Ground state of 4 logarithmic charges on the half-line x > −1 beside 2 fixed charges

4 classical unit charges move on the half-line x > −1, with the pair energy −ln|x − x′|. Each also has the energy U(x) = (1/2)x − 5 ln|x + 1| − (3/2) ln|x|, from a uniform field, a charge 5 fixed at −1 and a charge 3/2 fixed at 0. Find the lowest energy E₀, and how many charges lie on each side of 0.

Bounds, including the cost of any other n, are rounded outwards (lower ones down, upper ones up). Gaps come from the printed bounds.

With the order fixed, and the number n of charges left of 0, every term is convex, so the energy lies above its tangent plane and a stationary point is that sector's minimum. Following Stieltjes, let y = Π(x − x_i). The force on x_i from the other mobile charges is y″/(2y′), and must equal U′ = 1/2 − 5/(x + 1) − (3/2)/x. So (x² + x)y″ + (−x² + 12x + 3)y′ vanishes at all 4 zeros of y, and is a multiple of y. The leading power fixes the factor as −4x + λ, with λ still free.

Moving −4xy to the left leaves a tridiagonal eigenvalue problem for λ:
1 ↦ 4x
x ↦ 3x² + 12x + 3
x² ↦ 2x³ + 26x² + 8x
x³ ↦ x⁴ + 42x³ + 15x²
x⁴ ↦ 60x⁴ + 24x³
The leading minors of λ minus this matrix, by the three-term recursion, are
λ
λ² − 12λ − 12
λ³ − 38λ² + 276λ + 312
λ⁴ − 80λ³ + 1842λ² − 10920λ − 12744
λ⁵ − 140λ⁴ + 6618λ³ − 120528λ² + 635832λ + 757152

The last has 5 real roots. Each gives a y with a different n, as isolating its zeros in interval arithmetic shows, so every sector is covered. Σx and E use the unrounded zeros.
λ | Σx | zeros | n | E, at least
−0.993 | 60.993 | 6.8, 11.499, 17.345, 25.349 | 0 | −52.271540
11.309 | 48.691 | −0.251, 9.536, 15.641, 23.766 | 1 | −41.0611
25.851 | 34.149 | −0.405, −0.16, 13.115, 21.598 | 2 | −24.7415
42.532 | 17.468 | −0.516, −0.289, −0.113, 18.386 | 3 | −3.0531
61.302 | −1.302 | −0.6, −0.396, −0.22, −0.085 | 4 | 24.3914
Each sector attains its E, so −52.271540 ≤ E₀ ≤ −52.271539, with n = 0. Any other n costs at least 11 more. For n = 0, y ≈ x⁴ − 60.99x³ + 1299x² − 11385x + 34382.

Cluster bounds, for comparison. Averaging over all subsets of m charges, E is 12/(m(m − 1)) times the mean energy of a subset in the weaker field tU, with t = (m − 1)/3. The same equation gives a subset's minimum. The last column is the gap per pair, relative to the unit coupling.
m | t | best positions | minimum | factor | lower bound | gap
2 | 1/3 | 8.322, 22.173 | −9.11369 | 6 | −54.683 | 40%
3 | 2/3 | 7.32, 14.233, 24.192 | −26.53691 | 2 | −53.074 | 13%